A sum of squares for the XY model in a field on an infinite comb

Each site has a spin ½ with Pauli matrices X, Y, Z, and a string is a product of these. H is the sum of h over all shifts of the site numbers by multiples of 2. Enclose the ground-state energy per cell, e₀, for
  (a) h = 2X₁X₂ + 2X₁X₃ + 2Y₁Y₂ + 2Y₁Y₃ − 3X₁ − 3X₂
  (b) h = X₁X₂ + 2X₁X₃ + 2Y₁Y₂ + 2Y₁Y₃ − 5Z₁ − 5Z₂
  (c) h = −2X₁X₂ − 4X₁X₃ − 2Y₁Y₂ − 2Y₁Y₃ − Z₁ − 5Z₂

Bounds are rounded outwards (lower ones down, upper ones up). Unless stated otherwise, percentages come from the rounded numbers as printed.

(a) Giving each term its own lowest eigenvalue, e₀ ≥ −14. The aim is to write the energy as a constant plus squares A†A, whose means cannot be negative. H is unchanged by shifts. Average the ground state over them, and write ≃ between operators that then have equal means. In A†A, two strings with real coefficients leave a cross term only if they commute, and a relative factor i reverses that. Take
  A₁ = 10 + 8X₁X₃ + 9Y₃Y₅ − 4X₃ + 3X₂X₃ + 2Z₃Z₄
    A₁² = 274 + 160X₁X₃ + 180Y₃Y₅ − 80X₃ + 60X₂X₃ + 40Z₃Z₄ − 64X₁ + 48X₁X₂ − 24X₂ ≃ 274 + 160X₁X₃ + 180Y₁Y₃ − 144X₁ + 60X₂X₃ + 40Z₁Z₂ + 48X₁X₂ − 24X₂
  A₂ = 9 + 2X₁X₂ + X₁X₃ + 5Y₁Y₂ − 3X₁ − 6X₂ − 2X₂X₃
    A₂² = 160 + 68X₁X₂ + 10X₁X₃ + 90Y₁Y₂ − 78X₁ − 120X₂ − 32X₂X₃ − 20Z₁Z₂ + 18X₃ ≃ 160 + 68X₁X₂ + 10X₁X₃ + 90Y₁Y₂ − 60X₁ − 120X₂ − 32X₂X₃ − 20Z₁Z₂
Let W = A₁² + 2A₂², and compare it with the energy term by term:
operator | coefficient in W | in 90h
X₁X₂ | 48 + 2·68 = 184 | 180
X₁X₃ | 160 + 2·10 = 180 | 180
Y₁Y₂ | 2·90 = 180 | 180
Y₁Y₃ | 180 | 180
X₁ | −144 + 2·(−60) = −264 | −270
X₂ | −24 + 2·(−120) = −264 | −270
X₂X₃ | 60 + 2·(−32) = −4 | 0
Z₁Z₂ | 40 + 2·(−20) = 0 | 0
1 | 274 + 2·160 = 594 | 0
So 90h ≃ W − 594 − 4X₁X₂ − 6X₁ − 6X₂ + 4X₂X₃. As ⟨W⟩ ≥ 0 and no string's mean exceeds 1 in size, e₀ ≥ (−594 − 4 − 6 − 6 − 4)/90 = −307/45 ≥ −6.8223.

For an upper bound, take these blocks side by side (unnormalized, with Z = 1 on ↑), repeated every four sites:
  (1 + 4i)|↑↑↑⟩ + (−2 + 5i)|↑↑↓⟩ + (7 − 2i)|↑↓↑⟩ + (6 + i)|↑↓↓⟩ + (−5 + 3i)|↓↑↑⟩ − 7|↓↑↓⟩ + (4 + 4i)|↓↓↑⟩ + 4i|↓↓↓⟩ on sites 1, 3 and 4, with ⟨X₁⟩ = 30/89, ⟨Y₁⟩ = 236/267, ⟨X₃⟩ = −32/267, ⟨Y₃⟩ = −244/267, ⟨X₄⟩ = 218/267, ⟨X₁X₃⟩ = −86/267, ⟨Y₁Y₃⟩ = −82/89, ⟨X₃X₄⟩ = −20/89, ⟨Y₃Y₄⟩ = −148/267
  5|↑⟩ + (4 − 3i)|↓⟩ on site 2, with ⟨X₂⟩ = 4/5, ⟨Y₂⟩ = −3/5
A term's mean is the product of its parts' means in the blocks. The terms of h and of its shift by 2 give e₀ ≤ [2·(30/89)·(4/5) + 2·(−86/267) + 2·(236/267)·(−3/5) + 2·(−82/89) − 3·(30/89) − 3·(4/5) + 2·(−20/89) + 2·(−32/267)·(30/89) + 2·(−148/267) + 2·(−244/267)·(236/267) − 3·(−32/267) − 3·(218/267)]/2 ≤ −5.8818.

Hence −6.8223 ≤ e₀ ≤ −5.8818, a gap of 16% of the trial energy's depth below the spectrum's mean (at 0). A ring of 12 sites gives −6.176 (uncertified). Of the unrounded lower bound's slack in that ring, in shares rounded to add up, the squares in turn hold 53%, 22%, and the leftover terms 25%.

(b) Term by term, e₀ ≥ −17. Average as before. Take
  A₁ = 5 + 4X₁X₃ − 5Z₁ + 4iX₁Y₃
    A₁†A₁ = 82 + 40X₁X₃ − 50Z₁ − 32Z₃ + 40Y₁Y₃ ≃ 82 + 40X₁X₃ − 82Z₁ + 40Y₁Y₃
  A₂ = 5 + 2Y₁Y₂ − 5Z₂ − iX₁Y₂
    A₂†A₂ = 55 + 20Y₁Y₂ − 50Z₂ − 4Z₁ + 10X₁X₂
Let W = A₁†A₁ + 2A₂†A₂:
operator | in W | in 20h
X₁X₂ | 2·10 = 20 | 20
X₁X₃ | 40 | 40
Y₁Y₂ | 2·20 = 40 | 40
Y₁Y₃ | 40 | 40
Z₁ | −82 + 2·(−4) = −90 | −100
Z₂ | 2·(−50) = −100 | −100
1 | 82 + 2·55 = 192 | 0
So 20h ≃ W − 192 − 10Z₁. Thus e₀ ≥ (−192 − 10)/20 = −101/10 = −10.1.

For an upper bound, take the state with Z₁ = Z₂ = 1, repeated every two sites. Only products of the fixed strings have nonzero means, so ⟨X₁X₂⟩ = ⟨X₁X₃⟩ = ⟨Y₁Y₂⟩ = ⟨Y₁Y₃⟩ = 0. This gives ⟨h⟩ = −5 − 5 = −10.

Hence −10.1 ≤ e₀ ≤ −10, a gap of 1.0% of the trial energy's depth below the spectrum's mean (at 0). A ring of 12 sites gives −10.055. The squares hold 35%, 57%, and the leftover terms 8%.

(c) Term by term, e₀ ≥ −16. Average as before. Take
  A₁ = 8 − 10X₁X₃ − iX₁Y₃ + 2iX₁Z₃Y₄ + 4iX₁Z₃Y₅ − Y₄Y₅
    A₁†A₁ = 186 − 160X₁X₃ − 20Z₃ − 40Y₃Y₄ − 80Y₃Y₅ + 20X₁X₃Y₄Y₅ ≃ 186 − 160X₁X₃ − 20Z₁ − 40Y₁Y₂ − 80Y₁Y₃ + 20X₁X₃Y₄Y₅
  A₂ = 2 − 10Y₃Y₄ − 4Z₃ + 10iY₃X₄ − iX₁Z₃Y₅
    A₂†A₂ = 221 − 40Y₃Y₄ − 16Z₃ − 200Z₄ − 20X₁X₃Y₄Y₅ − 80X₃X₄ ≃ 221 − 40Y₁Y₂ − 16Z₁ − 200Z₂ − 20X₁X₃Y₄Y₅ − 80X₁X₂
Let W = A₁†A₁ + A₂†A₂:
operator | in W | in 40h
X₁X₂ | −80 | −80
X₁X₃ | −160 | −160
Y₁Y₂ | −40 − 40 = −80 | −80
Y₁Y₃ | −80 | −80
Z₁ | −20 − 16 = −36 | −40
Z₂ | −200 | −200
X₁X₃Y₄Y₅ | 20 − 20 = 0 | 0
1 | 186 + 221 = 407 | 0
So 40h ≃ W − 407 − 4Z₁. Thus e₀ ≥ (−407 − 4)/40 = −10.275.

For an upper bound, take the state, repeated every two sites:
  7|↑↑⟩ + 2|↑↓⟩ + 7|↓↑⟩ + |↓↓⟩ on sites 1 and 2, with ⟨X₁⟩ = 102/103, ⟨Y₁⟩ = 0, ⟨Z₁⟩ = 3/103, ⟨Z₂⟩ = 93/103, ⟨X₁X₂⟩ = 42/103, ⟨Y₁Y₂⟩ = 14/103
This gives ⟨h⟩ = −2·(42/103) − 4·(102/103)·(102/103) − 2·(14/103) − 3/103 − 5·(93/103) ≤ −9.5537.

Hence −10.275 ≤ e₀ ≤ −9.5537, a gap of 7.5% of the trial energy's depth below the spectrum's mean (at 0). A ring of 12 sites gives −9.846. The squares hold 68%, 10%, and the leftover terms 22%.